Three-index conditions on a few orbitals: thionylimide (HNSO) with its H–N–S–O dihedral at 90°, (8e, 7o)

The model geometry is planar Cs, with these bond lengths in Å: N–S 1.52; S–O 1.47; N–H 1.03. Angles: O–S–N 120°, H–N–S 115°. Dihedral: H–N–S–O 0°. From there the two halves turn rigidly about N–S, until the dihedral H–N–S–O is 90°. H is the Coulomb Hamiltonian of 8 electrons in the 7 natural orbitals of a singlet CASSCF/cc-pVDZ solution, with 12 inner orbitals kept full. This finite model is defined by its integrals in double precision, and its lower bounds say nothing about the continuum.

Orbitals (main atomic weights; outer means beyond the valence shells):
1: π(N–S); N 2p 49%, S 3p 29%
2: mixed; O 2p 45%, S 3p 25%
3: π(N–S, S–O); N 2p 32%, O 2p 31%, S 3p 31%
4: nonbonding; O 2p 51%, N 2p 35%
5: π*(N–S, S–O); S 3p 46%, O 2p 28%
6: σ*(S–O); S 3p 36%, O 2p 19%, N 2p 16%
7: outer

The determinant Φ with occupations |2222000⟩ lies at −527.2798 hartree. E is H's lowest singlet eigenvalue, in millihartree (mEh) from there, and −E will be called the correlation energy. On which orbitals must T1 and T2′ be imposed to mend the DQG lower bound?

Energy bounds are rounded outwards (lower ones down, upper ones up). The gaps and percentages that follow come from the printed numbers.

⟨H⟩ is linear in the one- and two-electron density matrices (the moments), so its minimum under conditions that every state obeys is a lower bound, here certified in interval arithmetic. The minimizing moments are called the optimum. With annihilators a, occupations n = a†a and their total N, ⟨B†B⟩ ≥ 0 for any linear combination B of monomials aa (D), a†a† (Q) or a†a (G). For aaa (T1) or a†aa (T2), the three-electron terms cancel in ⟨B†B + BB†⟩ ≥ 0. T2′ is ⟨B†B + CC†⟩ ≥ 0, where C is of type a†aa and B adds single annihilators to it. The moments are spin-invariant, and obey the sum rules ⟨X(N − 8)⟩ = ⟨XS_z⟩ = 0 for X = 1 or a†a.

Full CI (490 singlet functions) gives a state Ψ with the leading weights |2222000⟩ 0.913, |2220200⟩ 0.033, |2211110⟩ 0.0097, |2121110⟩ 0.0074, |2211101⟩ 0.0041, |2202200⟩ 0.0039 and occupations 1.989, 1.971, 1.962, 1.900, 0.120, 0.044, 0.015. Ψ proves E ≤ −115.101 and is numerically exact, so a lower bound's gap to that is its own slack. DQG gives E ≥ −124.12 in 0.8 s, a gap of 9.019 mEh, or 7.8% of the correlation energy.

Restricted to k orbitals, T1 and T2′ are matrices with one row for each operator, or k(2k² − k + 1) spin-adapted rows. The DQG optimum, with (uncertified) occupations 1.983, 1.966, 1.957, 1.890, 0.140, 0.046, 0.018, violates them by over 10⁻⁵ on 0 of the 21 pairs, 5 of the 35 triples and 28 of the 35 quadruples of orbitals. An eigenvalue is the least value of a condition's mean square over B with coefficients of norm 1. Each line below adds the conditions on one of the most violated sets to DQG, or on all sets of a size at once, as separate matrices.
orbitals | rows | lowest eigenvalue | E ≥ | DQG gap closed
{2,3,6} | 48 | −0.0012 | −124.10 | 0.2%
{4,5,7} | 48 | −0.0010 | −123.99 | 1.4%
{1,2,5} | 48 | −0.00081 | −124.11 | 0.1%
{2,3,4,6} | 116 | −0.0034 | −123.96 | 1.8%
{1,2,3,6} | 116 | −0.0029 | −123.79 | 3.7%
{1,3,5,6} | 116 | −0.0022 | −124.05 | 0.8%
{2,3,6,7} | 116 | −0.0022 | −123.97 | 1.7%
all pairs | 294 | – | −124.12 | 0%
all triples | 1680 | – | −123.96 | 1.8%
all quadruples | 4060 | – | −123.31 | 9.0%

Now grow the best of those quadruples, 1 [π(N–S)], 2 [mixed], 3 [π(N–S, S–O)] and 6 [σ*(S–O)], by adding each time the orbital that exposes the lowest eigenvalue. The DQG optimum violates T1 on the set. Take B₁ = a₆↑a₂↑a₁↑ and B₂ = a₆↑a₃↑a₁↑ (braces are anticommutators).
rounded mean of | Ψ | DQG
{B₁†, B₁} = n₁↑n₂↑n₆↑ + (1−n₁↑)(1−n₂↑)(1−n₆↑) = 1 − n₁↑ − n₂↑ − n₆↑ + n₁↑n₂↑ + n₁↑n₆↑ + n₂↑n₆↑ | 0.0084 | 0.0060
{B₂†, B₂} = n₁↑n₃↑n₆↑ + (1−n₁↑)(1−n₃↑)(1−n₆↑) | 0.0082 | 0.0056
{B₁†, B₂} = [n₁↑n₆↑ − (1−n₁↑)(1−n₆↑)]a†₂↑a₃↑ = −(1 − n₁↑ − n₆↑)a†₂↑a₃↑ | 0.0068 | 0.0063
In the last column the cross term's size exceeds the Cauchy–Schwarz limit √(0.0060×0.0056) = 0.0058. For B = B₁ − B₂, ⟨B†B + BB†⟩ = 0.0060 + 0.0056 − 2×0.0063 = −0.0010, against 0.0030 in Ψ.
The DQG optimum violates T2′ on the set. Take B₁ = a†₃↓a₂↑a₁↑, B₂ = a†₂↓a₃↑a₁↑, B₃ = a†₆↓a₆↑a₁↑ and B₄ = a†₁↓a₃↑a₁↑.
rounded mean of | Ψ | DQG
{B₁†, B₁} = n₁↑n₂↑(1−n₃↓) + (1−n₁↑)(1−n₂↑)n₃↓ = n₃↓ + n₁↑n₂↑ − n₁↑n₃↓ − n₂↑n₃↓ | 0.01508 | 0.01600
{B₂†, B₂} = n₁↑(1−n₂↓)n₃↑ + (1−n₁↑)n₂↓(1−n₃↑) | 0.01136 | 0.01225
{B₃†, B₃} = n₁↑n₆↑(1−n₆↓) + (1−n₁↑)(1−n₆↑)n₆↓ | 0.01078 | 0.00796
{B₄†, B₄} = n₁↑(1−n₁↓)n₃↑ + (1−n₁↑)n₁↓(1−n₃↑) | 0.00307 | 0.00225
{B₁†, B₂} = −[n₁↑ + (1−n₁↑)]a†₂↑a†₂↓a₃↓a₃↑ = −a†₂↑a†₂↓a₃↓a₃↑ | −0.00378 | −0.00634
{B₁†, B₃} = [n₁↑ + (1−n₁↑)]a†₂↑a†₆↓a₆↑a₃↓ = a†₂↑a†₆↓a₆↑a₃↓ | 0.00480 | 0.00518
{B₁†, B₄} = [n₁↑ + (1−n₁↑)]a†₁↓a†₂↑a₃↓a₃↑ = a†₁↓a†₂↑a₃↓a₃↑ | −0.00015 | −0.00065
{B₂†, B₃} = [n₁↑ + (1−n₁↑)]a†₃↑a†₆↓a₆↑a₂↓ = a†₃↑a†₆↓a₆↑a₂↓ | 0.00480 | 0.00518
{B₂†, B₄} = −[n₁↑n₃↑ − (1−n₁↑)(1−n₃↑)]a†₁↓a₂↓ = (1 − n₁↑ − n₃↑)a†₁↓a₂↓ | 0.00009 | 0.00022
{B₃†, B₄} = [n₁↑ + (1−n₁↑)]a†₁↓a†₆↑a₆↓a₃↑ = a†₁↓a†₆↑a₆↓a₃↑ | 0.00125 | 0.00155
For B = 2B₁ + 2B₂ − 3B₃ + 2B₄, the last column gives ⟨B†B + BB†⟩ = 4×0.01600 + 4×0.01225 + 9×0.00796 + 4×0.00225 − 8×0.00634 − 12×0.00518 − 8×0.00065 − 12×0.00518 + 8×0.00022 − 12×0.00155 = −0.00344, against 0.05414 in Ψ. With 116 rows on {1,2,3,6} (1 s), E ≥ −123.79: 3.7% of the DQG gap is closed.

Adding orbital 4, 5 or 7 would expose an eigenvalue of −0.0037, −0.0034 or −0.0022, so 4 [nonbonding] is next. The previous optimum violates T1 on the enlarged set. Take B₁ = a₆↑a₄↑a₂↑, B₂ = a₆↑a₂↑a₁↑, B₃ = a₆↑a₃↑a₁↑ and B₄ = a₆↑a₃↑a₂↑.
rounded mean of | Ψ | optimum
{B₁†, B₁} = n₂↑n₄↑n₆↑ + (1−n₂↑)(1−n₄↑)(1−n₆↑) = 1 − n₂↑ − n₄↑ − n₆↑ + n₂↑n₄↑ + n₂↑n₆↑ + n₄↑n₆↑ | 0.01000 | 0.00958
{B₂†, B₂} = n₁↑n₂↑n₆↑ + (1−n₁↑)(1−n₂↑)(1−n₆↑) | 0.00841 | 0.00697
{B₃†, B₃} = n₁↑n₃↑n₆↑ + (1−n₁↑)(1−n₃↑)(1−n₆↑) | 0.00824 | 0.00659
{B₄†, B₄} = n₂↑n₃↑n₆↑ + (1−n₂↑)(1−n₃↑)(1−n₆↑) | 0.00513 | 0.00334
{B₁†, B₂} = −[n₂↑n₆↑ − (1−n₂↑)(1−n₆↑)]a†₄↑a₁↑ = (1 − n₂↑ − n₆↑)a†₄↑a₁↑ | 0.00038 | 0.00180
{B₁†, B₃} = [n₆↑ + (1−n₆↑)]a†₂↑a†₄↑a₃↑a₁↑ = a†₂↑a†₄↑a₃↑a₁↑ | −0.00062 | −0.00078
{B₁†, B₄} = [n₂↑n₆↑ − (1−n₂↑)(1−n₆↑)]a†₄↑a₃↑ = −(1 − n₂↑ − n₆↑)a†₄↑a₃↑ | 0.00014 | −0.00066
{B₂†, B₃} = [n₁↑n₆↑ − (1−n₁↑)(1−n₆↑)]a†₂↑a₃↑ = −(1 − n₁↑ − n₆↑)a†₂↑a₃↑ | 0.00680 | 0.00634
{B₂†, B₄} = −[n₂↑n₆↑ − (1−n₂↑)(1−n₆↑)]a†₁↑a₃↑ = (1 − n₂↑ − n₆↑)a†₁↑a₃↑ | −0.00123 | −0.00155
{B₃†, B₄} = [n₃↑n₆↑ − (1−n₃↑)(1−n₆↑)]a†₁↑a₂↑ = −(1 − n₃↑ − n₆↑)a†₁↑a₂↑ | 0.00049 | 0.00016
For B = B₁ − 3B₂ + 3B₃ − B₄, the last column gives ⟨B†B + BB†⟩ = 0.00958 + 9×0.00697 + 9×0.00659 + 0.00334 − 6×0.00180 − 6×0.00078 + 2×0.00066 − 18×0.00634 − 6×0.00155 − 6×0.00016 = −0.00358, against 0.02598 in Ψ. With 230 rows on {1,2,3,4,6} (1.5 s), E ≥ −123.18: 10% of the DQG gap is closed.

Adding orbital 5 or 7 would expose an eigenvalue of −0.0065 or −0.0032, so 5 [π*(N–S, S–O)] is next. With 402 rows on {1,2,3,4,5,6} (3.6 s), E ≥ −120.61: 39% of the DQG gap is closed.

Orbital 7 [outer] comes last. The previous optimum violates T1 on the enlarged set. Take B₁ = a₆↑a₅↑a₄↑ and B₂ = a₇↑a₅↑a₄↑.
rounded mean of | Ψ | optimum
{B₁†, B₁} = n₄↑n₅↑n₆↑ + (1−n₄↑)(1−n₅↑)(1−n₆↑) = 1 − n₄↑ − n₅↑ − n₆↑ + n₄↑n₅↑ + n₄↑n₆↑ + n₅↑n₆↑ | 0.00463 | 0.00391
{B₂†, B₂} = n₄↑n₅↑n₇↑ + (1−n₄↑)(1−n₅↑)(1−n₇↑) | 0.00076 | −0.00002
{B₁†, B₂} = [n₄↑n₅↑ − (1−n₄↑)(1−n₅↑)]a†₆↑a₇↑ = −(1 − n₄↑ − n₅↑)a†₆↑a₇↑ | −0.00097 | −0.00113
The last column's −0.00002 for B₂ is already impossible, and the cross term makes it worse. For B = B₁ + 3B₂, ⟨B†B + BB†⟩ = 0.00391 − 9×0.00002 − 6×0.00113 = −0.00305, against 0.00565 in Ψ. With 644 rows on {1,2,3,4,5,6,7} (13 s), E ≥ −115.568: 95% of the DQG gap is closed, and 0.467 mEh (0.41% of the correlation energy) is left.

Leaving one orbital out loses part of the full gain, from DQG to T1 and T2′ on all orbitals:
orbital | occupation in Ψ | E ≥ | share of the full gain lost
1 [π(N–S)] | 1.989 | −121.22 | 66%
2 [mixed] | 1.971 | −121.87 | 74%
3 [π(N–S, S–O)] | 1.962 | −122.09 | 76%
4 [nonbonding] | 1.900 | −121.58 | 70%
5 [π*(N–S, S–O)] | 0.120 | −121.72 | 72%
6 [σ*(S–O)] | 0.044 | −122.36 | 79%
7 [outer] | 0.015 | −120.61 | 59%